CH₃⁸⁺ as an irregular cluster: a lower bound from the local energy of a combination of Slater functions

An electron moves around these fixed nuclei, with positions (x, y, z) in bohr:
  1: charge 6 at (0, 0, 0)
  2: charge 1 at (−0.04, 0.4, 0.03)
  3: charge 1 at (−0.22, 0.16, 0.21)
  4: charge 1 at (0.3, 0.2, 0.17)
E is the ground-state energy. In atomic units, without the constant repulsion between the nuclei, H = −∇²/2 + V, where V is the sum over the nuclei of −(charge)/(distance from the nucleus). Write Δ for ∇².
A variational calculation with many Gaussians gives E ≈ −25.862 (computed). The task is to prove a lower bound without a basis set.

Terms that are alike share a coefficient, and are written as sums:
  Σ is over all the nuclei
  Σ_B is over nucleus 2
  Σ_M is over the pair (1, 2), 0.40 apart
  Σ_N is over the pair (1, 4), 0.40 apart
  Σ_P is over the pair (3, 4), 0.52 apart
  Σ_T is over the triple (1, 2, 3)
  Σ_U is over the triple (1, 2, 4)
Inside a sum, a, b and d are the electron's distances from the first, second and third nucleus. So |∇a| = 1 and Δa = 2/a, and c = ∇a·∇b is the cosine of the angle between the directions to the two nuclei. Also r² = x² + y² + z².

For a positive function P, which may have cusps but no kink across a surface, the local energy of φ = P is
  W = Hφ/φ = V − ΔP/(2P).
For any state ψ, integration by parts gives ⟨ψ|H − W|ψ⟩ = ∫|∇ψ − ψ∇φ/φ|²/2 ≥ 0, so E ≥ inf W (Barta's inequality). If P is a linear combination of fixed functions, W ≥ a given bound is one linear constraint on the coefficients for each point, so the best bound comes from linear programs, and needs no integrals. Only a few constraints are active. Adding a multiple of f to P changes W at the rate ((V − W)f − Δf/2)/P. The sum of these rates, weighted by the active constraints' Lagrange multipliers, is the rate at which the best bound starts to change, so it gives the coefficient's sign. The exception is an f that outgrows P far away, as a negative coefficient would then make P negative. Limits are for ε → 0⁺. Where W diverges, the constraint is that its leading coefficient is not negative, and the rates are those of that coefficient. The rates use the printed coefficients. Multipliers and optimized values are only computed. The multipliers add up to 1, apart from those where W diverges, and negligible ones are left out. “Proved” means that P > 0 and W ≥ the bound were verified for all configurations by interval arithmetic on boxes, with 1/r as a coordinate far away, and with each pole bounded through its coefficient. Proved bounds are rounded down, and the gaps and their percentages come from the bounds and E as printed.

Far away, W tends to −k²/2 if P falls off as exp(−kr), so the bound can only approach E if k ≤ √(−2E) ≈ 7.19. Start with equal orbitals on all the nuclei, P = Σ(exp(−6.1a)). At a nucleus, W has a pole with coefficient 6.1/P minus the charge. For one nucleus of each kind:
  nucleus 1: P ≈ 1.296, coefficient −1.293
  nucleus 2: P ≈ 1.282, coefficient 3.758
  nucleus 3: P ≈ 1.282, coefficient 3.758
  nucleus 4: P ≈ 1.207, coefficient 4.054
A negative pole leaves W unbounded below, so this gives no bound.

Each new term comes from a scan of simple ones, with exponents and constants sized from the variational calculation. Every candidate in turn is added, with all the coefficients roughly optimized, and is set aside if that fails or makes them very large. One of the rest is picked by how close its bound comes to the computed E, with a penalty for a long formula. The other candidates shown are sampled afterwards, favouring those that gain, but leaving out any that beat it or nearly tie. Pairs of the candidates shown are tried too, though some may be skipped. A pair is kept only if it looks clearly better than those tried that include the term picked and have no tiny coefficient. These tries are reported only when they are adopted.

Round 1. About 210 candidates are tried for a term βf, including these:
  f = Σ_N((a − b) exp(−6.1a)), Δf = Σ_N((2/a − 12.2(a − b)/a − 2/b + 12.2(c − 1) + 37.21(a − b)) exp(−6.1a)).
  f = Σ_B(exp(−6.1a)), Δf = Σ_B((37.21 − 12.2/a) exp(−6.1a)).
  f = Σ_M(exp(−6.1a)/(0.5 + b)), Δf = Σ_M((−12.2/(a(0.5 + b)) + 37.21/(0.5 + b) − 2/(b(0.5 + b)²) + 12.2c/(0.5 + b)² + 2/(0.5 + b)³) exp(−6.1a)).
  f = Σ_P(exp(−6.1b)/(0.2 + a)), Δf = Σ_P((−12.2/(b(0.2 + a)) + 37.21/(0.2 + a) − 2/(a(0.2 + a)²) + 12.2c/(0.2 + a)² + 2/(0.2 + a)³) exp(−6.1b)).
  f = Σ_N((b² − a²) exp(−10b)), Δf = Σ_N((20a²/b − 60b − 100a² + 40ac + 100b²) exp(−10b)).
With all the coefficients optimized again:
  f | best β | bound
  Σ_N((a − b) exp(−6.1a)) | −1.8 | −46
  Σ_B(exp(−6.1a)) | no bound
  Σ_M(exp(−6.1a)/(0.5 + b)) | 23 | −30
  Σ_P(exp(−6.1b)/(0.2 + a)) | no bound
  Σ_N((b² − a²) exp(−10b)) | −95 | −167
Keep Σ_M(exp(−6.1a)/(0.5 + b)), so that P = Σ(exp(−6.1a)) + β Σ_M(exp(−6.1a)/(0.5 + b)).
With β = 23, E ≥ −30.2 is proved, which leaves a gap of 4.3 to the computed E.
At the optimum, the active constraints are:
  (1) (0.01, −0.05, 0), 0.051 from nucleus 1: multiplier 0.84
  (2) (−0.18, 0.12, 0.18), 0.064 from nucleus 3: multiplier 0.16

Round 2. About 210 candidates are tried for a term γf, including these:
  f = Σ_T(exp(−2.1a − 2.1b − 2.1d)).
  f = Σ_M(exp(−5a − 5b)), Δf = Σ_M((−10/a − 10/b + 50 + 50c) exp(−5a − 5b)).
  f = Σ_U(exp(−2.1a − 2.1b − 2.1d)).
  f = Σ_N(ab exp(−3.05a − 3.05b)), Δf = Σ_N((2a/b + 2b/a − 6.1a(2 + c) − 6.1b(2 + c) + 2c + 18.605ab(1 + c)) exp(−3.05a − 3.05b)). It outgrows P far away, so γ ≥ 0.
  f = Σ_N((a + b)² exp(−3.05a − 3.05b)), Δf = Σ_N((4(a + b)/a − 6.1(a + b)²/a + 4(a + b)/b − 6.1(a + b)²/b + 4(1 + c) − 24.4(1 + c)(a + b) + 18.605(1 + c)(a + b)²) exp(−3.05a − 3.05b)). It outgrows P far away, so γ ≥ 0.
With all the coefficients optimized again:
  f | rates at (1), (2) | weighted sum | best γ | bound
  Σ_T(exp(−2.1a − 2.1b − 2.1d)) | −0.51, 1.2 | −0.24 | −1.4 | −29.8
  Σ_M(exp(−5a − 5b)) | −0.15, −0.069 | −0.14 | −11 | −28.3
  Σ_U(exp(−2.1a − 2.1b − 2.1d)) | −0.46, −0.10 | −0.40 | −1.1 | −29.9
  Σ_N(ab exp(−3.05a − 3.05b)) | −0.097, −0.0078 | −0.083 | no gain (meaning under about 1% of what is left to gain)
  Σ_N((a + b)² exp(−3.05a − 3.05b)) | −0.31, −0.042 | −0.27 | no gain
Keep Σ_M(exp(−5a − 5b)), so that P = Σ(exp(−6.1a)) + β Σ_M(exp(−6.1a)/(0.5 + b)) + γ Σ_M(exp(−5a − 5b)).
With γ = −10.7 and β = 15, E ≥ −28.4 is proved, which leaves a gap of 2.5.

Round 3. So far k = 6.1. Try other values in P = Σ(exp(−ka)) + β Σ_M(exp(−ka)/(0.5 + b)) + γ Σ_M(exp(−5a − 5b)), optimizing the coefficients for each:
  k = 5.1: no bound
  k = 5.7: no bound
  k = 6.1: −28.34
  k = 6.2: −28.47
  k = 6.7: −30.06
  k = 7.1: −31.71
So k stays at 6.1.
The search went further, but those steps are left out, as each gained little or was not proved.

In all, P = Σ(exp(−6.1a)) + 15 Σ_M(exp(−6.1a)/(0.5 + b)) − 10.7 Σ_M(exp(−5a − 5b))
gives E ≥ −28.4. The gap is 9.8% of the binding energy, −E.